Positive operators on three qubits: is AB + BA ≥ 0?

X, Y, Z are Pauli matrices, and a string is a product of them. Show that A and B are nonnegative, and decide whether AB + BA ≥ 0, as it would be for numbers.
  (a) A = 5 + Z₁ − 3Z₁X₃ − X₂X₃; B = 8 − Z₁ − 3X₁Z₂ − 3X₁Z₃
  (b) A = 10 − 4Z₁ + 3Z₁X₃ + 3X₂X₃; B = 7 + Z₁ − 3X₁Z₂ − 3X₁Z₃
  (c) A = 8 + 2Z₁ − 2Z₁X₃ + 4X₂X₃; B = 5 + 2Z₁ + 3X₁Z₂ + X₁Z₃
  (d) A = 6 + 2Z₁ + Z₁X₃ − 3X₂X₃; B = 5 + Z₁ + 2X₁Z₂ + 2X₁Z₃

Bounds are rounded outwards (lower ones down, upper ones up).

(a) A sum Σ aP of mutually anticommuting strings squares to Σ a², so it is at least −√(Σ a²). Splitting the terms into such groups,
  Z₁ − 3Z₁X₃ − X₂X₃ ≥ −5 (term by term)
and A ≥ 0. Likewise
  −Z₁ − 3X₁Z₂ ≥ −√(1 + 9) = −√10
  −3X₁Z₃ ≥ −3
and B ≥ 5 − √10 ≥ 1.83. If A and B commuted, that would settle it. But AB − BA = −6iY₁Z₂ − 6iY₁Z₃ + 18iY₁Z₂X₃ − 6iX₁Y₂X₃ − 6iX₁X₂Y₃.

Anticommuting pairs drop out of the symmetric product: AB + BA = 78 + 6Z₁ + 6X₃ + 18Y₁Y₃ − 48Z₁X₃ + 2Z₁X₂X₃ − 16X₂X₃ − 30X₁Z₂ − 30X₁Z₃. The question is whether M = AB + BA = 78 + 2H is nonnegative, where H = 3Z₁ + 3X₃ + 9Y₁Y₃ − 24Z₁X₃ + Z₁X₂X₃ − 8X₂X₃ − 15X₁Z₂ − 15X₁Z₃.

Take the state (unnormalized, with Z = 1 on ↑):
  3|↑↑↑⟩ − 3|↑↓↓⟩ + 7|↓↑↑⟩ − 5|↓↑↓⟩ − 5|↓↓↑⟩ + 7|↓↓↓⟩ on sites 1, 2 and 3, with ⟨Z₁⟩ = −65/83, ⟨X₃⟩ = −70/83, ⟨X₁Z₂⟩ = ⟨X₁Z₃⟩ = 42/83, ⟨Y₁Y₃⟩ = 30/83, ⟨Z₁X₃⟩ = 70/83, ⟨X₂X₃⟩ = 65/83, ⟨Z₁X₂X₃⟩ = −1
This gives ⟨H⟩ = 3·(−65/83) + 3·(−70/83) + 9·(30/83) − 24·(70/83) − 1 − 8·(65/83) − 15·(42/83) − 15·(42/83) = −3678/83 ≤ −44.3132. Then ⟨M⟩ = 78 + 2·(−3678/83) = −882/83 ≤ −10.6265, so the inequality is false. M's least eigenvalue (uncertified) is about −10.629.

(b) Grouping the terms,
  −4Z₁ + 3Z₁X₃ + 3X₂X₃ ≥ −10 (term by term)
and A ≥ 0. Likewise
  Z₁ − 3X₁Z₂ ≥ −√(1 + 9) = −√10
  −3X₁Z₃ ≥ −3
and B ≥ 4 − √10 ≥ 0.83. But AB − BA = 24iY₁Z₂ + 24iY₁Z₃ − 18iY₁Z₂X₃ + 18iX₁Y₂X₃ + 18iX₁X₂Y₃.

Now AB + BA = 132 − 36Z₁ + 6X₃ − 18Y₁Y₃ + 42Z₁X₃ + 6Z₁X₂X₃ + 42X₂X₃ − 60X₁Z₂ − 60X₁Z₃. The question is whether M = AB + BA = 132 + 6H is nonnegative, where H = −6Z₁ + X₃ − 3Y₁Y₃ + 7Z₁X₃ + Z₁X₂X₃ + 7X₂X₃ − 10X₁Z₂ − 10X₁Z₃.

Take the state:
  2|↑↑↑⟩ − |↑↑↓⟩ + |↑↓↑⟩ − 2|↑↓↓⟩ + |↓↑↑⟩ + |↓↓↓⟩ on sites 1, 2 and 3, with ⟨Z₁⟩ = ⟨X₁Z₂⟩ = ⟨X₁Z₃⟩ = 2/3, ⟨X₃⟩ = ⟨Z₁X₃⟩ = ⟨X₂X₃⟩ = −2/3, ⟨Y₁Y₃⟩ = −1/3, ⟨Z₁X₂X₃⟩ = −1
This gives ⟨H⟩ = −6·(2/3) − 2/3 − 3·(−1/3) + 7·(−2/3) − 1 + 7·(−2/3) − 10·(2/3) − 10·(2/3) = −82/3 ≤ −27.3333. Then ⟨M⟩ = 132 + 6·(−82/3) = −32, so the inequality is false. M's least eigenvalue is about −32.147.

(c) Grouping the terms,
  2Z₁ − 2Z₁X₃ + 4X₂X₃ ≥ −8 (term by term)
and A ≥ 0. Likewise
  2Z₁ + 3X₁Z₂ ≥ −√(4 + 9) = −√13
  X₁Z₃ ≥ −1
and B ≥ 4 − √13 ≥ 0.39. But AB − BA = 12iY₁Z₂ + 4iY₁Z₃ − 12iY₁Z₂X₃ − 24iX₁Y₂X₃ − 8iX₁X₂Y₃.

Now AB + BA = 88 + 52Z₁ − 8X₃ − 4Y₁Y₃ − 20Z₁X₃ + 16Z₁X₂X₃ + 40X₂X₃ + 48X₁Z₂ + 16X₁Z₃. The question is whether M = AB + BA = 88 + 4H is nonnegative, where H = 13Z₁ − 2X₃ − Y₁Y₃ − 5Z₁X₃ + 4Z₁X₂X₃ + 10X₂X₃ + 12X₁Z₂ + 4X₁Z₃.

Take the state:
  2|↑↑↑⟩ + 2|↑↓↓⟩ − 6|↓↑↑⟩ + 3|↓↑↓⟩ − 3|↓↓↑⟩ + 6|↓↓↓⟩ on sites 1, 2 and 3, with ⟨Z₁⟩ = ⟨X₂X₃⟩ = −41/49, ⟨X₃⟩ = −36/49, ⟨X₁Z₂⟩ = ⟨X₁Z₃⟩ = −24/49, ⟨Y₁Y₃⟩ = −12/49, ⟨Z₁X₃⟩ = 36/49, ⟨Z₁X₂X₃⟩ = 1
This gives ⟨H⟩ = 13·(−41/49) − 2·(−36/49) + 12/49 − 5·(36/49) + 4 + 10·(−41/49) + 12·(−24/49) + 4·(−24/49) = −1227/49 ≤ −25.0408. Then ⟨M⟩ = 88 + 4·(−1227/49) = −596/49 ≤ −12.1632, so the inequality is false. M's least eigenvalue is about −12.859.

(d) Grouping the terms,
  2Z₁ + Z₁X₃ − 3X₂X₃ ≥ −6 (term by term)
and A ≥ 0. Likewise
  Z₁ + 2X₁Z₂ ≥ −√(1 + 4) = −√5
  2X₁Z₃ ≥ −2
and B ≥ 3 − √5 ≥ 0.76. But AB − BA = 8iY₁Z₂ + 8iY₁Z₃ + 4iY₁Z₂X₃ + 12iX₁Y₂X₃ + 12iX₁X₂Y₃.

Now AB + BA = 64 + 32Z₁ + 2X₃ + 4Y₁Y₃ + 10Z₁X₃ − 6Z₁X₂X₃ − 30X₂X₃ + 24X₁Z₂ + 24X₁Z₃. The question is whether M = AB + BA = 64 + 2H is nonnegative, where H = 16Z₁ + X₃ + 2Y₁Y₃ + 5Z₁X₃ − 3Z₁X₂X₃ − 15X₂X₃ + 12X₁Z₂ + 12X₁Z₃.

Take the state:
  |↑↑↑⟩ − |↑↓↓⟩ − 3|↓↑↑⟩ − |↓↑↓⟩ − |↓↓↑⟩ − 3|↓↓↓⟩ on sites 1, 2 and 3, with ⟨Z₁⟩ = −9/11, ⟨X₃⟩ = 6/11, ⟨X₁Z₂⟩ = ⟨X₁Z₃⟩ = ⟨Z₁X₃⟩ = −6/11, ⟨Y₁Y₃⟩ = 2/11, ⟨X₂X₃⟩ = 9/11, ⟨Z₁X₂X₃⟩ = −1
This gives ⟨H⟩ = 16·(−9/11) + 6/11 + 2·(2/11) + 5·(−6/11) − 3·(−1) − 15·(9/11) + 12·(−6/11) + 12·(−6/11) = −410/11 ≤ −37.2727. Then ⟨M⟩ = 64 + 2·(−410/11) = −116/11 ≤ −10.5454, so the inequality is false. M's least eigenvalue is about −10.561.